Is there a gap in a qubit chain with the moves 001 ↔ 010 ↔ 100 and 011 ↔ 110?

Each site of an infinite chain has the states |0⟩, |1⟩, and H = Σhᵢ, where hᵢ acts on 3 consecutive sites as P₁ + P₂ + P₃, with orthogonal projectors on
P₁: 2|001⟩ − |010⟩ + 2|100⟩
P₂: 2|011⟩ − |110⟩
P₃: the span of |000⟩, |101⟩
Bound Δ, the infimum of the positive spectrum over all finite defects and domain walls between zero-energy states.

All bounds are rounded outwards (lower ones down, upper ones up). The percentage width comes from the printed bounds, as does the percentage after “at least”, which is rounded down.

The moves conserve the count N(1). Up to period 3, the repeating pattern on which no term acts is 1.

Upper bounds. H maps a finite defect in such patterns only to other shapes and positions of it, and any positive level among these is at least Δ (z is the Bloch phase per step, tried at ±1). A search of hundreds of defects for low levels gave these examples:
- …111 0 111… only hops, in steps of 2. On it 5H = 10 − 2z − 2z⁻¹. At z = 1 this is 6/5.
- …111 00 111… reaches more than 1000 shapes. Keeping 3, 10, 40, 200, 1000 of them, always adding the narrowest neighbour (widths up to 4, 11, 41, 201, 1001), and minimizing ⟨H²⟩/⟨H⟩, which ignores zero modes, gives Δ ≤ 0.846, 0.7867, 0.7867, 0.7867, 0.7867, the last at z = −1.

On 4 sites, h₁+h₂ splits the strings on which it acts into connected classes. Those with the lowest nonzero levels are:
0001 0010 0100 1000: [[13,−2,4,0], [−2,5,−4,4], [4,−4,5,−2], [0,4,−2,13]]/9, characteristic polynomial (9x² − 14x + 1)(9x² − 22x + 9), eigenvalues (7 − 2√10)/9, (11 − 2√10)/9, (7 + 2√10)/9, (11 + 2√10)/9
0011 0101 0110 1001 1010 1100: [[56,−10,−18,20,0,0], [−10,50,0,−10,0,0], [−18,0,45,0,0,−18], [20,−10,0,40,−10,20], [0,0,0,−10,50,−10], [0,0,−18,20,−10,29]]/45, characteristic polynomial 2025x⁶ − 12150x⁵ + 28301x⁴ − 32204x³ + 18128x² − 4248x + 144, eigenvalues 0.0404, 0.727, 0.830, 1.17, …
1011 1110: [[9,−2], [−2,1]]/5, characteristic polynomial 5x² − 10x + 1, eigenvalues (5 − 2√5)/5, (5 + 2√5)/5

On 5 sites, h₁+h₂+h₃ has these classes:
00000: 3
00001 00010 00100 01000 10000: [[22,−2,4,0,0], [−2,14,−4,4,0], [4,−4,9,−4,4], [0,4,−4,14,−2], [0,0,4,−2,22]]/9, characteristic polynomial (9x² − 32x + 24)(81x³ − 441x² + 688x − 264), eigenvalues 0.570, (16 − 2√10)/9, 1.96, (16 + 2√10)/9, …
the 10 strings connected to 00011: eigenvalues 0.291, 0.600, 0.832, 1.05, …
the 10 strings connected to 00111: eigenvalues 0.176, 0.570, 0.812, 1.11, …
01111 11011 11110: [[4,−2,0], [−2,10,−2], [0,−2,1]]/5, characteristic polynomial 25x³ − 75x² + 46x − 4, eigenvalues 0.104, 0.701, 2.19
10111 11101: [[9,−2], [−2,6]]/5, eigenvalues 1, 2

A short certificate, checked exactly, is M = 0.62{h₁,h₂} + 0.27{h₂,h₃} + 0.11{h₃,h₄} + 0.65{h₁,h₃} + 0.35{h₂,h₄} + {h₁,h₄} + ΣᵢΣ_P aᵢ(P) Pᵢ ≥ 0, where h = ΣP:
projector | a₁, a₂, a₃, a₄ | 1 − Σa
P₁ | −0.4, −0.1, 0.8, 0.35 | 0.35
P₂ | 0.26, 0.07, 0.2, 0.12 | 0.35
P₃ | −0.2, 0.42, 0.2, 0.23 | 0.35
The anticommutators have total weight 1 at each distance up to 3, as in H², and farther terms commute and have products ≥ 0. So the translates of M add up to at most H² − 0.35H, and Δ ≥ 0.35.

Lower bounds. Let εₘ be the least nonzero level of m consecutive terms with open ends. Terms more than 2 apart commute, so their products are ≥ 0, and ‖h‖ ≤ 1. Squaring the block and adding its translates, as Knabe did, then gives Δ ≥ (mεₘ − 2²)/(m − 2), which no length below makes positive. More flexibly, a semidefinite program makes Σᵢⱼhᵢhⱼ/(m − |i − j|) − γΣhᵢ/m + Y⊗1 − 1⊗Y ≥ 0 on the block, where Y acts on the excited states of m − 1 terms, within each class of strings that they connect. Over all translates Y cancels and only distant products are missing, so H² ≥ γH and Δ ≥ γ.
m | largest matrix | εₘ ≥ | in the class of | unknowns in Y | γ | seconds
3 | 10 | 0.1039 | 01111 | 38 | 0.140 | 0.03
4 | 20 | 0.1108 | 101111 | 135 | 0.627 | 0.04
5 | 35 | 0.1107 | 0111111 | 484 | 0.739 | 0.1
6 | 70 | 0.1110 | 10111111 | 1767 | 0.770 | 1
7 | 126 | 0.1110 | 011111111 | 6546 | 0.7829 | 26
8 | 252 | 0.1111 | 1011111111 | – | not run | 0.2

What mattered at m = 6. Each version of that inequality is limited by a worst block state (uncertified), whose products at distance 0, 1, … add up to about the best γ, in units of its energy. With Y = 0 it has ≈0, <1, 2, 3, 42, 53% of its energy on successive terms, whereas Y forces equal shares.
version | % of its energy in the leading parts of h | products by distance | γ
Y = 0 | P₂: 57, P₃: 43 | 1.000, −0.933, −0.164, ≈0, ≈0, ≈0 | none
no products beyond distance 2 | P₂: 65, P₃: 35 | 1.000, −0.234, −0.471 | 0.294
full | P₂: 79, P₃: 21 | 1.000, −0.083, −0.495, 0.228, 0.107, 0.013 | 0.770

So 0.7829 ≤ Δ ≤ 0.7867, a width of 0.48% of the upper bound. The level ε₈ ≤ 0.1112, with ≈0, ≈0, <1, <1, 2, 3, 42, 53% of its energy on successive terms, lies at least 85% below Δ: the ends put it inside the bulk gap.